Barta bounds for the 2pσ level of ClNa²⁷⁺ at R = 0.25

An electron in ℝ³ has H = −½Δ − 17/r_A − 11/r_B in atomic units, with A and B fixed 0.25 apart. With ξ = (r_A+r_B)/0.25 and η = (r_B−r_A)/0.25, 2pσ is f(ξ)g(η), where f has no node and g has one node. We enclose its energy E without any integral.

Bounds are rounded outwards (lower ones down, upper ones up). Gaps come from the printed bounds.

For E = −32p², 2r_Ar_B(H−E) acts on fg as the sum of
X = −(ξ²−1)∂² − 2ξ∂ + p²(ξ²−1) − 7ξ and Y = −(1−η²)∂² + 2η∂ + p²(1−η²) − 1.5η.
X's lowest eigenvalue α and Y's second β grow with p and cancel at 2pσ, so α + β ≥ 0 at some p proves E ≥ −32p². Barta's inequality, applied between the nodes, keeps them within the ranges of Xf/f and Yg/g for trial functions with the right numbers of nodes. These ratios have poles unless Xf and Yg vanish at the nodes.

From below, take p = 1.98, t = (ξ−1)/(ξ+1) in [0,1), and f = (ξ+1)^(0.77) e^(−1.98ξ)h(t). Then Xf/f has the term (3.96×1.77 − 7)ξ ≥ 0.0092, and the rest is −3.819 − 0.593t − [t(1−t)²h″ + (1 − 8.38t − 0.54t²)h′]/h. Put h = exp(∫v dt) with v = 0.07. That makes the rest
−3.889 − 0.011t + 0.048t² − 0.005t³,
whose turning and end values are −3.889 at t = 0, −3.890 at 0.12 and −3.858 at 1. Adding the ξ term's 0.0092, α ≥ −3.89.
Put g = (η−0.45)exp(∫v dη) with v = ℓ + (η−0.45)(0.75 − 0.05η), where ℓ ≈ 0.564 has the least degree that makes Yg vanish at 0.45. Then Yg/g = 3.920 − 1.5η − 3.920η² − (1−η²)(0.824 + 0.250η + 0.574η² − 0.077η³ + 0.003η⁴) + 2η(0.227 + 0.773η − 0.05η²) − (−1.008 − 1.229η − 1.5η² + 0.1η³), the last bracket coming from differentiating the factor (η−0.45). That is
4.104 − 0.068η − 0.626η² + 0.128η³ + 0.572η⁴ − 0.077η⁵ + 0.003η⁶,
whose turning and end values are 4.071 at η = −1, 3.949 at −0.75, 4.106 at −0.05, 3.917 at 0.73 and 4.035 at 1. So β ≥ 3.91, α + β ≥ 0.02, and E ≥ −32(1.98)² ≥ −125.5. Here and below, coefficients are shown rounded, but each step and value uses the exact ones.

From above, take p = 1.94, and f = (ξ+1)^(0.8) e^(−1.94ξ)h(t). Then Xf/f has the term (3.88×1.8 − 7)ξ ≤ −0.016, and the rest is −3.904 − 0.64t − [t(1−t)²h″ + (1 − 8.16t − 0.6t²)h′]/h. Put h = exp(∫v dt) with v = 0.07. That makes the rest
−3.974 − 0.0737t + 0.0518t² − 0.0049t³,
whose turning and end values are −3.9740 at t = 0, −4.0023 at 0.80 and −4.0008 at 1. Adding the ξ term's −0.016, α ≤ −3.990.
Put g = (η−0.43)exp(∫v dη) with v = ℓ + (η−0.43)(0.77 + 0.03η), where ℓ ≈ 0.5275 has the least degree that makes Yg vanish at 0.43. Then Yg/g = 3.7636 − 1.5η − 3.7636η² − (1−η²)(0.7957 + 0.3575η + 0.5850η² + 0.0454η³ + 0.0009η⁴) + 2η(0.1964 + 0.7571η + 0.03η²) − (−0.9137 − 0.9951η − 1.54η² − 0.06η³)
= 3.8816 − 0.4695η − 0.4987η² + 0.4320η³ + 0.5841η⁴ + 0.0454η⁵ + 0.0009η⁶,
whose turning and end values are 3.9599 at η = −1, 3.9401 at −0.85, 3.9765 at −0.41, 3.5923 at 0.62 and 3.9759 at 1. So β ≤ 3.977, α + β ≤ −0.013, and E ≤ −32(1.94)² ≤ −120.4.

At p = 1.98, α's floor −3.89 becomes −4.41 without the coefficient 0.07. At p = 1.98, β's floor 3.91 becomes 3.59 with the node 0.45 at 0.4, 3.85 with the node 0.45 at 0.5, 1.89 without the coefficient 0.75 and 3.86 without the coefficient −0.05. Without (ξ+1)^(0.77), Xf/f would fall like −3.04ξ and give no bound.

Tuning p, the nodes and the polynomials in the two exponents, of the listed degrees in t and η, gives these bounds on E. It starts from a fit to the finite-difference results below. The slack is how far the floors lie under α and β at the true p.
degrees | lower | upper | gap/(−E) | slack under α, β | time
0, 1 | −218 | −87 | 107% | 0.5, 2 | 50 ms
0, 2 | −136 | −119 | 14% | 0.5, 0.06 | 60 ms
1, 3 | −123.8 | −121.1 | 2.2% | 0.0005, 0.05 | 90 ms
1, 4 | −122.43 | −122.15 | 0.23% | 0.0005, 0.004 | 90 ms
2, 5 | −122.41 | −122.27 | 0.11% | 3×10⁻⁵, 0.003 | 90 ms
3, 7 | −122.3204 | −122.3139 | 0.0053% | <10⁻⁶, 0.0001 | 0.1 s
4, 9 | −122.31727 | −122.31693 | 0.00028% | <10⁻⁶, 6×10⁻⁶ | 0.2 s

Finite differences, uncertified, give E ≈ −122.317 and α = −β ≈ −3.955, with g vanishing at η ≈ 0.451.